Particular solutions in a convex quadrilateral

The vertices are A(0, 0), B(2, 0), C(3, 1) and D(1, 2), anticlockwise. Enclose the lowest eigenvalues of the continuum −∇² with hard walls.

Bounds are rounded outwards (lower ones down, upper ones up), and the relative error ε is rounded up.

In polar coordinates about a corner, with θ = 0 on the next side and continuous across the polygon, write [ν] = J_ν(2.46r) sin νθ. If ν is a multiple of 180°/angle, this vanishes on both adjacent sides. The sum u of the terms below solves −∇²u = 2.46²u exactly, and is fitted to be small on the walls. Every fit starts from an accurate finite-element estimate of the level.

corner | angle | terms | r, θ at (1.4, 0.8) | value there
A | 63.43° | 2.54[2.838] + 1.85[5.675] | 1.612, 29.7° | 1.139
B | 135° | 1.7[4/3] − 0.08[8/3] − 0.94[4] + 0.4[16/3] + 1.84[20/3] + 2.45[8] | 1.000, 81.9° | 0.911
C | 71.57° | 0.3[2.515] + 0.89[5.030] − 2.68[7.546] | 1.612, 33.7° | 0.171
D | 90° | −2.52[2] + 1.37[4] − 0.06[6] | 1.265, 45.0° | −1.224

side | u at its midpoint, corner by corner | proved bound on its size along the side
AB | −0.3548 + 0.3560 = 0.0012 | 0.0053
BC | 0.4884 − 0.4910 = −0.0026 | 0.0038
CD | −0.2513 + 0.2546 = 0.0033 | 0.0082
DA | −0.2976 + 0.2953 = −0.0023 | 0.0063

On the disc of radius 0.8 about (1.4, 0.8), the angular mean of u is 0.997 J₀(2.46r), whose square integrates to 0.997²π×0.8²(J₀² + J₁²), with J₀ = 0.242 and J₁ = 0.579 at the rim. So ‖u‖ ≥ 0.887. Then ε = (wall maximum)√area/‖u‖ ≤ 0.0082√3.5/0.887 ≤ 0.018, and Moler–Payne puts a level between 2.46²/(1 ± ε), in [5.94, 6.17]. It is λ₁, since finite elements prove λ₂ ≥ 13.0. Longer sums, with the wavenumber refitted, give:

terms | relative error ε | lower | upper | time
16 | 0.0066 | 5.997 | 6.078 | 80 ms
24 | 8.7×10⁻⁵ | 6.0375 | 6.0386 | 0.1 s
32 | 1.1×10⁻⁶ | 6.038039 | 6.038053 | 0.1 s
40 | 2.0×10⁻⁷ | 6.0380448 | 6.0380473 | 0.2 s

With one corner left out and all 32 terms placed at the others, ε is 0.011 without B (ν = 4/3), 0.00070 without A (ν = 2.838), 0.00024 without D (ν = 2) and 0.00020 without C (ν = 2.515).

Higher levels are enclosed in the same way, and numbered by finite-element bounds on their neighbours.

level | the one before ≤ | the next ≥ | ε, 40 terms | enclosure
2 | 6.04 | 16.1 | 1.7×10⁻⁷ | 13.1621935 to 13.1621981
3 | 13.2 | 22.1 | 8.0×10⁻⁷ | 16.341963 to 16.341990
4 | 16.4 | 27.1 | 2.4×10⁻⁶ | 22.47946 to 22.47958